Proving the ground-state spin of a seven-site piece of the triangular lattice as the repulsion varies

The sites, with one orbital each, lie on a triangular grid:

   1   2
 3       4   5
   6   7

The seven nearest-neighbour bonds are 1–2, 4–5, 6–7, 1–3, 2–4, 3–6 and 4–7. The Hamiltonian is H = −t Σ hᵢⱼ + Σ εᵢnᵢ + U Σ nᵢ↑nᵢ↓, where hᵢⱼ = Σσ (c†ᵢσ cⱼσ + h.c.) hops along a bond. Here t = 1, so energies are in units of t. The site energy εᵢ is −1 on site 5, and 0 elsewhere.

E(S) is the finite model's lowest energy with four electrons and total spin S. Which spin is lowest at each point of 3 ≤ U ≤ 8?

Lower bounds are rounded down (after a tiny safety margin that can shift even round values), intervals where the spin is proved are rounded inwards, and those that contain a crossing outwards. Percentages come from the printed intervals.

The one-electron levels are −2.211, −1.505, −1, −0.504, 1, 1.155 and 2.064, so four free electrons close a shell below a gap of 0.505. Values on a grid prove nothing in between, but each E is a minimum of functions linear in U, and so is concave. It therefore lies above the chord through any two lower bounds, between their points, and below the straight line ⟨H(U)⟩ of any one trial state, whose slope is that state's number of doubly occupied sites. The lower bounds below come from verified Cholesky factorizations (the numbers of multiplets are 196 for S = 0 and 210 for S = 1; 0.2 s in all), and the lines from the lowest state at each point, rounded upwards.

U | E(0) ≥ | line above E(0) | E(1) ≥ | line above E(1) | other spins ≥
3 | −6.1631 | −6.8776 + 0.2382U | −6.0729 | −6.5971 + 0.1748U | −5.2195
4 | −5.9599 | −6.6497 + 0.1725U | −5.9216 | −6.4427 + 0.1304U | −5.2195
5 | −5.8111 | −6.4515 + 0.1282U | −5.8079 | −6.3015 + 0.0988U | −5.2195
5.2 | −5.7861 | −6.4157 + 0.1211U | −5.7887 | −6.2754 + 0.0937U | −5.2195
6 | −5.6991 | −6.2846 + 0.0977U | −5.7211 | −6.178 + 0.0762U | −5.2195
8 | −5.5449 | −6.0298 + 0.0607U | −5.6001 | −5.9814 + 0.0477U | −5.2195

The lines above E(1) from U = 6 and 8 meet at U ≈ 6.8982, at a height of −5.6524. The nearest rival chord, under E(0), is at −5.6298 there and clears both ends too, so S = 1 on that whole interval. Between U = 5 and 5.2, the chord under E(1) minus the line −6.4515 + 0.1282U above E(0) goes from 0.0026 to −0.00384, which gives S = 0 from 5 up to 5.080. Between U = 5.2 and 5, the chord under E(0) minus the line −6.2754 + 0.0937U above E(1) goes from 0.00206 to −0.0042, which gives S = 1 from 5.2 down to 5.14. The points were chosen one at a time, each near the middle of a long stretch that was still open. Using every interval's chords and the lines from its two ends, they decide this much:

point added | proved | share of the range left open
3 and 8 | S = 0 on (3, 3.62); S = 1 on (7.28, 8) | 73%
6 | S = 0 on (3, 3.74); S = 1 on (5.73, 8) | 40%
5 | S = 0 on (3, 3.85) and (4.4, 5.06); S = 1 on (5.28, 8) | 15%
4 | S = 0 on (3, 5.06); S = 1 on (5.28, 8) | 4.4%
5.2 | S = 0 on (3, 5.09); S = 1 on (5.14, 8) | 1.0%

The singlet and the triplet cross somewhere in 5.09 ≤ U ≤ 5.14. At U = 5.2 their lines' slopes are 0.1211 and 0.0937, so raising U favours the triplet.